Two-sided bounds on the ionization energies of thioacetone

Thioacetone, C₃H₆S, has the SMILES CC(C)=S, whose order numbers its heavy atoms. The conformer taken has these (x, y, z) in Å and their images under x → −x and y → −y: C1 (0, −1.27, 0.19), C2 (0, 0, −0.63), S4 (0, 0, −2.23), H on C1 (0, −2.16, −0.44), H on C1 (0.88, −1.29, 0.85). Ĥ is the Coulomb Hamiltonian of 10 electrons (30 more are frozen) in 8 orbitals: 1a₂² 5b₂² 10a₁² 3b₁² 6b₂² of Hartree–Fock (RHF) in cc-pVDZ, and the span of their 3 most occupied MP2 natural virtuals. Its rounded integrals define a finite-basis problem, not the continuum one. Energies are in eV, with totals counted from E(RHF) = −514.621 Eh. The Fock levels are 1a₂ −15.08 (47% on H), 5b₂ −14.25 (34% on H), 10a₁ −13.45 (46% on S4), 3b₁ −10.45 (63% on S4), 6b₂ −8.95 (90% on S4), 4b₁ 4.28 (58% on C2), 11a₁ 12.86 (58% on S4) and 7b₂ 16.77. Percentages are uncertified weights of orbitals on atoms (all H together) and, below, of vectors in excitations i → a of the RHF determinant (only the largest are listed).

ψ is the lowest of 318 ¹A₁ states (in C₂v). Bound the vertical ionization energies I₁ ≤ I₂ ≤ …, counted within each symmetry, to ²B₂, ²B₁ and ²A₁ states of C₃H₆S⁺ in the same orbitals, with trial spaces of up to n + 1 holes and n particles (1h, 2h1p, …) and sharp floors under higher levels. Bounds are rounded outwards. Widths are taken from the printed bounds; other table entries, intermediate steps and diagnostics use unrounded values.

As exceptions, the intervals for I + ε and comparisons between bounds come from the printed numbers. In the tables, the Ritz value θ₁ is an upper bound, and so is rounded up.

A converged Temple bound fixes ψ's energy at −1.2499. Counted from there, Ritz values θ_j are upper bounds on I_j. Let W be the Gram matrix of their residuals, with W₁₁ = σ₁². Let β_m be level m + 1, rounded down after an untimed diagonalization and proved by a Cholesky factorization, so that I_(m+1) ≥ β_m. If θ_m < β_m, the eigenvalues of the m×m matrix θ_j δ_jk − W_jk/√((β_m − θ_j)(β_m − θ_k)) are lower bounds on I₁ to I_m (Lehmann; Temple for m = 1).

²B₂ has 594 states, beginning with 94% 6b₂ hole, 92% 5b₂ hole, 97% 3b₁ 6b₂ → 4b₁ and 77% 3b₁ 6b₂ → 4b₁, and β₁ = 13.77, β₂ = 14.76 and β₃ = 17.43. The bare 6b₂ hole has θ = 8.951 + 1.250, and 21% of its variance is from 2h1p terms; its largest part is 27% 10a₁ 3b₁ 6b₂ → 4b₁ 11a₁. At 3h2p, θ₁ = 8.873, θ₂ = 13.874, W₁₁ = 3.006, W₂₂ = 5.163 and |W₁₂| = 0.1059. Temple gives I₁ ≥ 8.873 − 3.006/(13.77 − 8.873) ≈ 8.25. For m = 2 the diagonal is 8.873 − 3.006/5.887 = 8.36 and 13.874 − 5.163/0.886 = 8.05, and the coupling 0.1059/√(5.887×0.886) = 0.0464, so I₁ ≥ 8.03 and I₂ ≥ 8.36.
space | size | ms | θ₁ | σ₁ | I₁ ≥ (m = 1) | I₁ ≥ (m = 2) | I₁ ≥ (m = 3) | I₂ without β₁
1h | 2 | 1 | 10.21 | 6.34 | −1.05 | – | – | ≤ 15.51
2h1p | 21 | 2 | 9.64 | 5.04 | 3.48 | – | 0.42 | [6.40, 14.89]
3h2p | 120 | 3 | 8.88 | 1.73 | 8.25 | 8.03 | 8.51 | [11.41, 13.88]
4h3p | 323 | 8 | 8.83 | 0.938 | 8.64 | 8.67 | 8.72 | [13.27, 13.81]
5h4p | 512 | 26 | 8.8106 | 0.181 | 8.8040 | 8.8050 | 8.8068 | [13.745, 13.778]
6h5p | 584 | 33 | 8.8102 | 0.0143 | 8.8100 | 8.8100 | 8.8101 | [13.7720, 13.7763]
At 5h4p, m = 3 is 1.7 times as tight as Temple.

²B₁ has 588 states, beginning with 97% 3b₁ hole, 86% 6b₂² → 4b₁, 57% 5b₂ 6b₂ → 4b₁ and 62% 5b₂ 6b₂ → 4b₁, and β₁ = 14.58, β₂ = 17.66 and β₃ = 17.87. The bare 3b₁ hole has θ = 10.448 + 1.250, and 4.0% of its variance is from 2h1p terms; its largest part is 27% 10a₁ 3b₁ 6b₂ → 11a₁ 7b₂. At 2h1p, Temple gives I₁ ≥ 11.600 − 5.095²/(14.58 − 11.600) ≈ 2.88.
space | size | ms | θ₁ | σ₁ | I₁ ≥ (m = 1) | I₁ ≥ (m = 2) | I₁ ≥ (m = 3)
1h | 1 | 0.9 | 11.70 | 5.25 | 2.13 | – | –
2h1p | 20 | 1 | 11.60 | 5.10 | 2.88 | 0.23 | –
3h2p | 117 | 2 | 10.90 | 0.969 | 10.64 | 10.74 | –
4h3p | 320 | 9 | 10.892 | 0.829 | 10.705 | 10.789 | 10.792
5h4p | 506 | 24 | 10.8808 | 0.0424 | 10.8803 | 10.8805 | 10.8805
At 4h3p, m = 3 is 1.9 times as tight as Temple.

²A₁ has 588 states, beginning with 96% 10a₁ hole, 88% 1a₂ 6b₂ → 4b₁, 84% 1a₂ 6b₂ → 4b₁ and 75% 10a₁ 3b₁ → 4b₁, and β₁ = 18.75, β₂ = 19.17 and β₃ = 19.34. The bare 10a₁ hole has θ = 13.448 + 1.250, and 1.9% of its variance is from 2h1p terms; its largest part is 27% 10a₁ 3b₁² → 4b₁². At 2h1p, Temple gives I₁ ≥ 14.656 − 5.235²/(18.75 − 14.656) ≈ 7.96.
space | size | ms | θ₁ | σ₁ | I₁ ≥ (m = 1) | I₁ ≥ (m = 2) | I₁ ≥ (m = 3)
1h | 1 | 0.8 | 14.70 | 5.33 | 7.69 | – | –
2h1p | 20 | 1 | 14.66 | 5.24 | 7.96 | – | –
3h2p | 117 | 2 | 13.69 | 1.12 | 13.44 | −700 | –
4h3p | 320 | 9 | 13.69 | 1.03 | 13.47 | 13.49 | 13.49
5h4p | 506 | 23 | 13.6649 | 0.0559 | 13.6642 | 13.6642 | 13.6643
6h5p | 578 | 32 | 13.6649 | 0.00642 | 13.6648 | 13.6648 | 13.6648
At 3h2p, m = 2 is 2900 times looser than Temple.

The best bounds, including those from β, compare with Koopmans' theorem (ε is the Fock level, as rounded) as follows, for the distinct tabulated levels enclosed to within 2 eV:
state | largest part | I | width/I | Koopmans' −ε | I + ε
1 ²B₂ | 94% 6b₂ hole | [8.8101, 8.8102] | 0.0011% | 8.95 | [−0.1399, −0.1398]
1 ²B₁ | 97% 3b₁ hole | [10.8805, 10.8808] | 0.0028% | 10.45 | [0.4305, 0.4308]
1 ²A₁ | 96% 10a₁ hole | [13.6648, 13.6649] | 0.00073% | 13.45 | [0.2148, 0.2149]
2 ²B₂ | 92% 5b₂ hole | [13.7720, 13.7763] | 0.031% | 14.25 | [−0.4780, −0.4737]